Moment hierarchy for a compass-type model on the hyperkagome lattice, K = (1, 1, 1)

Spins 1/2 with Pauli matrices σ = (X, Y, Z) sit on the infinite hyperkagome lattice (corner-sharing triangles in three dimensions). Its 3D cell has six sites (A1, A2, B1, B2, C1, C2), and B1(−1,−1,0) is B1 shifted by (−1,−1,0) cells. Each cell's twelve bonds form three symmetry classes:
class 1, K₁ = 1: x-bonds A1–B1, A2–B2; y-bonds A1–B2, A2–B1(−1,−1,0) (making chains)
class 2, K₂ = 1: x-bonds A1–C1, A2–C1(−1,0,0); y-bonds A1–C2, A2–C2(0,0,1) (making chains)
class 3, K₃ = 1: x-bonds B1–C2, B2–C2(0,0,1); y-bonds B1–C1(0,1,0), B2–C1 (making chains)
H = Σ K σᵞᵢσᵞⱼ counts each bond once. Here γ is the bond's own axis. Bound the ground-state energy per site, e.

Bounds and proved ranges are rounded outwards (lower ends down, upper ends up). Gaps and percentages come from the printed numbers.

Let k₁, k₂, k₃ be the means of ⟨σᵞσᵞ⟩ over each class. Then e = (2/3)k₁ + (2/3)k₂ + (2/3)k₃. A symmetry that permutes the bonds' axes permutes X, Y and Z with them, by a rotation that includes time reversal if the permutation is odd. Squares give a first bound. Products are symmetrized, so that anticommuting strings cancel, and a string outside H is bounded by ±1.
Call A1 site 0 and B1, B2, C1, C2 sites 1 to 4, with T₁ = X₀X₁+Y₀Y₂ and T₂ = X₀X₃+Y₀Y₄. For V = 2.7 + 0.9 T₁ + T₂,
  0 ≤ V² = 7.29 + 4.86 T₁ + 5.4 T₂ + 0.81 T₁² + 1.8 T₁T₂ + T₂².
On average T₁ = 2k₁, T₂ = 2k₂, T₁² = 2, T₁T₂ ≤ 2 and T₂² = 2, so 9.72 k₁ + 10.8 k₂ ≥ −14.51.
Call B1 site 0 and A1, A2(1,1,0), C2, C1(0,1,0) sites 1 to 4, with T₁ = X₀X₁+Y₀Y₂ and T₂ = X₀X₃+Y₀Y₄. For V = 2.7 + 0.9 T₁ + T₂,
  0 ≤ V² = 7.29 + 4.86 T₁ + 5.4 T₂ + 0.81 T₁² + 1.8 T₁T₂ + T₂².
On average T₁ = 2k₁, T₂ = 2k₃, T₁² = 2, T₁T₂ ≤ 2 and T₂² = 2, so 9.72 k₁ + 10.8 k₃ ≥ −14.51.
Call C1 site 0 and A1, A2(1,0,0), B2, B1(0,−1,0) sites 1 to 4, with T₁ = X₀X₁+X₀X₂ and T₂ = Y₀Y₃+Y₀Y₄. For V = 2.8 + T₁ + T₂,
  0 ≤ V² = 7.84 + 5.6 T₁ + 5.6 T₂ + T₁² + 2T₁T₂ + T₂².
On average T₁ = 2k₂, T₂ = 2k₃, T₁² ≤ 4, T₁T₂ = 0 and T₂² ≤ 4, so 11.2 k₂ + 11.2 k₃ ≥ −15.84.
Multiplying by 0.03429, 0.03429 and 0.02646 and adding gives e ≥ −1.41423 + R, with the remainder R = 0.00007 k₁ − 0.00002 k₂ − 0.00002 k₃ (rounded away from zero). Since k₁ ≥ −1, k₂ ≤ 1 and k₃ ≤ 1, R ≥ −0.00011. So e ≥ −1.4144.

Any state bounds e from above. These repeat a unit along the given cell vectors, perhaps with commuting or disjoint gates on top, so that interval arithmetic can evaluate them on the infinite lattice.
optimized unit | repeated by | e ≤
six unentangled spins | (1,0,0) (0,1,0) (0,0,1) | −1 + 10⁻⁶
six spins with 12 commuting gates exp(−iθSᶻSᶻ), one a bond, in local axes | (1,0,0) (0,1,0) (0,0,1) | −1.1256
one 13-site and one 11-site cluster | (1,2,1) (1,0,1) (1,0,−1) | −1.1000
one 15-site and one 9-site cluster joined by four 4-site and one 3-site gate | (1,1,0) (1,−1,0) (0,1,2) | −1.1356

The matrix ⟨P†Q⟩ over any list of operators is positive semidefinite in every state. A ground state averaged over symmetries keeps its energy, so entries can be equated under translations and 4 point operations, and many vanish or coincide by spin symmetries and time reversal. Optimizing over the remaining entries, or moments, is a semidefinite program, whose dual certificate is verified in interval arithmetic. Lists are centred on A1, B1 and C1, with 1 included, and reach is the sum of an operator's sites' distances from the centre, in bonds. For example, with A1, B1, B2, C1 as sites 0 to 3, the matrix's real part includes
P \ Q | X₀ | X₁ | X₃ | iZ₀Y₂
X₀ | 1 | k₁ | k₂ | k₁
X₁ | k₁ | 1 | ⟨X₁X₃⟩ | 0
X₃ | k₂ | ⟨X₁X₃⟩ | 1 | 0
iZ₀Y₂ | k₁ | 0 | 0 | 1

rung | operators added (how many at each centre) | moments | e ≥ | relative gap to −1.1356 | uncertified k₁, k₂, k₃ | seconds
1 | X, Y, Z to reach 1 (15+15+15); H's own bond strings to reach 1 (4+4+4) | 13 | −1.4143 | 25% | −0.71, −0.71, −0.71 | <0.1
2 | X, Y, Z to reach 4 (183+183+183); H's own bond strings to reach 5 (34+34+34) | 348 | −1.4143 | 25% | −0.71, −0.71, −0.71 | 0.1
3 | other Pauli strings on bonds to reach 3 (112+112+112) | 656 | −1.2173 | 7.2% | −0.60, −0.61, −0.61 | 0.3
4 | products of spins two steps apart to reach 2 (108+108+108) | 1048 | −1.2018 | 5.8% | −0.60, −0.59, −0.61 | 0.8
5 | three-spin products to reach 2 (162+162+162) | 1391 | −1.1900 | 4.8% | −0.59, −0.59, −0.60 | 1
6 | X, Y, Z to reach 6 (555+555+555); H's own bond strings to reach 6 (42+42+42); other Pauli strings on bonds to reach 6 (336+336+336); products of spins two steps apart to reach 4 (324+324+324); three-spin products to reach 5 (702+702+702) | 6798 | −1.1730 | 3.3% | −0.59, −0.58, −0.59 | 71
Three-spin products live on connected triples.

Starting from rung 5's −1.1900, each group of operators is either dropped or extended by one shell, and the extensions' gains were used to choose rung 6:
operators | e ≥ if dropped | next reach (how many) | moments | e ≥ if extended
X, Y, Z | −1.1978 | 5 (345+345+345) | 1663 | −1.1881
H's own bond strings | −1.1938 | 6 (42+42+42) | 1581 | −1.1897
other Pauli strings on bonds | −1.2003 | 4 (144+144+144) | 1514 | −1.1898
products of spins two steps apart | −1.1978 | 3 (180+180+180) | 1683 | −1.1894
three-spin products | −1.2018 | 3 (378+378+378) | 1541 | −1.1855
Dropping three-spin products costs most, 0.0118 or 22% of that rung's gap. Of the extensions that were run, that of three-spin products gains most, 0.0045 or 8.3% of that rung's gap.

Rung 6 raises the −1.4144 worked out above to −1.1730, with a separate certificate that isn't printed. So −1.1730 ≤ e ≤ −1.1356, which is 0.1356 to 0.1730 below the unentangled state's −1. Diagonalizing 12 sites with periods (1,1,0) (1,0,1) (0,1,1) gives an uncertified −1.1779, which the lower bound rules out for the infinite lattice. Minimizing and maximizing a mean under rung 5 and e ≤ −1.1356 bounds it too.
symmetry-averaged mean | rung 6, uncertified | best trial state | proved range
k₁ | −0.587 | −0.568 | −0.644 to −0.463
k₂ | −0.579 | −0.563 | −0.681 to −0.440
k₃ | −0.594 | −0.572 | −0.689 to −0.439

At other values of K₂, rung 5 and a state with commuting gates, its repeating unit and angles chosen afresh for each row, give these bounds, beside the rung's uncertified means:
K₂ | e ≥ | e ≤ | relative gap | k₁ | k₂ | k₃
0.25 | −0.9185 | −0.8746 | 5.0% | −0.60 | −0.49 | −0.66
0.5 | −1.0031 | −0.9513 | 5.4% | −0.60 | −0.53 | −0.64
0.75 | −1.0940 | −1.0357 | 5.6% | −0.60 | −0.56 | −0.62
1.25 | −1.2901 | −1.2195 | 5.8% | −0.59 | −0.61 | −0.58
1.5 | −1.3930 | −1.3166 | 5.8% | −0.59 | −0.62 | −0.57
2 | −1.6052 | −1.5201 | 5.6% | −0.57 | −0.65 | −0.54